Flux 0 or π in the Hubbard model on the sawtooth chain

Spin-½ electrons move on an infinite one-dimensional lattice with sites A and B in each cell. Each cell's bonds, with the far end's cell offset in brackets, are of two types:
  α (base): A–A(1), with t = 1
  β (teeth): A–B, B–A(1), with t = 2
Coordination numbers are 4 for A, and 2 for B.

  H = −Σ_bonds t T_ij + Σ_sites U d_i,

with T_ij = Σ_σ (c†_iσ c_jσ + h.c.), n_i = n_i↑ + n_i↓ and d_i = n_i↑ n_i↓. Here U = 3. In a second model t has the opposite sign on A–B, in every cell. Which has the lower ground-state energy per site e, at n = 1/4, 1/2, 1, 5/4 and 3/2 electrons per site?

Bounds are rounded outwards (lower ones down, upper ones up). Gaps come from the printed numbers.

Only the product of signs around a ring matters. The mean diagonal element of the k-th power of the matrix −t_ij sums closed walks of k steps. For k = 2 to 5 it is 9, −12, 131 and −380 in the first model, and 9, 12, 131 and 380 in the second, so rings of three sites tell them apart.

Lower bounds come from Anderson's argument. In a symmetry-averaged state equivalent terms have equal means, so one cell of H − μ Σ n_i has the same mean as any cluster operator h with the same total coefficient for each type of term. That mean is at least the lowest level of h over all particle numbers. In the second model the symmetries may change signs of c, so within a type a hopping on a reversed bond counts with a minus sign. The coefficients are optimized on the sites A0 B0 A1 B1, and then on A0 B0 A1 B1 A2 B2 A3, there with T_ij and S_i·S_j allowed on further pairs (S_i the spin at i), in 2 s a point. Sites are named by position, so B1 is site B of cell 1. Upper bounds are from matrix-product states of bond dimension up to 56. The gap between the two is given relative to the energy that the upper bound gains over uncorrelated sites, filled at random so as to minimize just the on-site terms.

For the first model at n = 1, with sites numbered from 1 as listed, the coefficients on four sites, at μ = 3.34, round to
  h = −T_13 − 1.69 T_12 − 2 T_23 − 0.31 T_34 + 1.1 d_1 + 1.9 d_3 + 3.41 d_2 − 0.41 d_4 − 1.47 n_1 − 1.87 n_3 − 3.61 n_2 + 0.27 n_4.
With 0, 1, 2, … electrons the lowest levels are about 0.00, −5.81, −10.62, −10.994, −10.991, −10.93, −10.51, −9.42, −7.36. The proved minimum gives e ≥ [−10.9942 + 3.34 × 2]/2 = −2.1571. A separate certificate, not shown, has less rounded coefficients, and its own minimum over all particle numbers gives −2.1557.

For the second, the coefficients on four sites, at μ = −0.37, round to
  h = −T_13 + 1.71 T_12 − 2 T_23 + 0.29 T_34 + 1.12 d_1 + 1.88 d_3 + 3.43 d_2 − 0.43 d_4 + 0.38 n_1 − 0.01 n_3 + 0.2 n_2 + 0.17 n_4.
The levels are about 0.00, −2.06, −3.14, −3.538, −3.571, −3.578, −3.19, 1.64, 7.48. The proved minimum gives e ≥ [−3.5777 − 0.37 × 2]/2 ≥ −2.1589. A separate certificate with less rounded coefficients gives −2.1557.

The table's other lower bounds, including all those on 7 sites, come from separate certificates that are not shown. Unless stated otherwise, what follows uses the better lower bound in each row.
n | model | lower bound, 4 sites | lower bound, 7 sites | upper bound | uncorrelated sites | gap
1/4 | first | −1.2808 | −1.2430 | −1.1875 | 0 | 4.7%
1/4 | second | −0.7808 | −0.7639 | −0.7572 | 0 | 0.88%
1/2 | first | −2.3924 | −2.0723 | −1.9887 | 0 | 4.2%
1/2 | second | −1.4253 | −1.3967 | −1.3828 | 0 | 1.0%
1 | first | −2.1557 | −2.0391 | −2.0149 | 0 | 1.2%
1 | second | −2.1557 | −2.0391 | −2.0149 | 0 | 1.2%
5/4 | first | −1.1439 | −1.0979 | −1.0738 | 0.7500 | 1.3%
5/4 | second | −1.7218 | −1.5778 | −1.5038 | 0.7500 | 3.3%
3/2 | first | 0.0747 | 0.1033 | 0.1172 | 1.5000 | 1.0%
3/2 | second | −0.8924 | −0.5724 | −0.4887 | 1.5000 | 4.2%

The second energy minus the first lies, at
  n = 1/4: between −0.7639 + 1.1875 = 0.4236 and −0.7572 + 1.2430 = 0.4858, so the first model is lower.
  n = 1/2: between −1.3967 + 1.9887 = 0.592 and −1.3828 + 2.0723 = 0.6895, so the first model is lower.
  n = 1: between −2.0391 + 2.0149 = −0.0242 and −2.0149 + 2.0391 = 0.0242, so these bounds do not decide. The energies are in fact equal: up to signs of c the second model reverses every t, and so does particle–hole conjugation.
  n = 5/4: between −1.5778 + 1.0738 = −0.504 and −1.5038 + 1.0979 = −0.4059, so the second model is lower.
  n = 3/2: between −0.5724 − 0.1172 = −0.6896 and −0.4887 − 0.1033 = −0.592, so the second model is lower.
The 4-site bounds already decide n = 1/4, 1/2, 5/4 and 3/2. By continuity the two energies cross between n = 1/2 and 5/4.